The quantum defect of the 1s ns series around a charge 12 with an inner particle of mass 5 and charge −1

In atomic units and in the continuum, with a fixed centre, H = p₁²/10 + p₂²/2 − 12/r₁ − 12/r₂ + 1/r₁₂. Write its levels with L = 0 and even parity as −360 + εₙ, for n = 1, 2, …, and bound εₙ.

Final and intermediate bounds are rounded outwards (lower ones down, upper ones up), with their coefficients rounded in the safe direction. Gaps come from the printed bounds.

1. Projection. Let P put particle 1 in e^(−60r), at −360. States orthogonal to P lie above −90 − 72 = −162 even without repulsion. As ⟨r₁²⟩ = 1/1200 ≤ 0.0289², Pr₁₂P ≤ √(r² + 0.0289²)P, with r = r₂. By Cauchy–Schwarz 1/r₁₂ ≥ P(Pr₁₂P)⁻¹P, so the εₙ lie above the s levels of V = −12/r + 1/√(r² + 0.0289²).

2. Tangents. With y = r/0.0289, the repulsion is 0.0289f(y)/r², where f = y²/√(1 + y²). Its slope y(y² + 2)/(1 + y²)^(3/2) rises until y = √2 and then stays above 1, so f lies above its tangents of slope at most 1, whose coefficients are rounded down here. Each gives a Coulomb potential with a 1/r² term, which is solved by lowering ℓ and n by some δ. The rows include the best of six tangents tried.
At y = 8/15, the line 0.836y − 0.196 gives V ≥ −11.164/r − 0.00567/r², δ = 0.5 − √(0.5² − 0.01134) ≤ 0.0115 and ε₁ ≥ −11.164²/(2·0.9885²) ≥ −63.78.
At y = 3/4, the line 0.984y − 0.288 gives V ≥ −11.016/r − 0.00833/r², δ = 0.5 − √(0.5² − 0.01666) ≤ 0.0170 and ε₁ ≥ −11.016²/(2·0.983²) ≥ −62.80.
At y² = (√5 − 1)/2, the line y − 0.301 gives V ≥ −11/r − 0.00870/r², δ = 0.5 − √(0.5² − 0.0174) ≤ 0.0178 and ε₁ ≥ −11²/(2·0.9822²) ≥ −62.72.

3. Trial states. The cloud of e^(−60r) has the potential 1/r − (60 + 1/r)e^(−120r) < 1/r. So outer orbitals of charge 11 give εₙ ≤ −121/(2n²), by min–max. For e^(−11r) the exponential term takes off a further (11/71)³·(60 + 71) ≥ 0.48, so ε₁ ≤ −121/2 − 0.48 = −60.98.

Result: −62.72 ≤ ε₁ ≤ −60.98. Relative to the fully screened binding energy, 121/2, the gaps are 4.6% (slope 0.836), 3.0% (slope 0.984) and 2.9% (slope 1). Higher up, with the best of these lines each time:
−15.40 ≤ −11²/(2·1.9822²) ≤ ε₂ ≤ −121/8 ≤ −15.12
−6.803 ≤ −11²/(2·2.9822²) ≤ ε₃ ≤ −121/18 ≤ −6.722
−2.438 ≤ −11²/(2·4.9822²) ≤ ε₅ ≤ −121/50 = −2.42
−0.15152 ≤ −11²/(2·19.9822²) ≤ ε₂₀ ≤ −121/800 = −0.15125
Every member's quantum defect lies between 0 and 0.0178.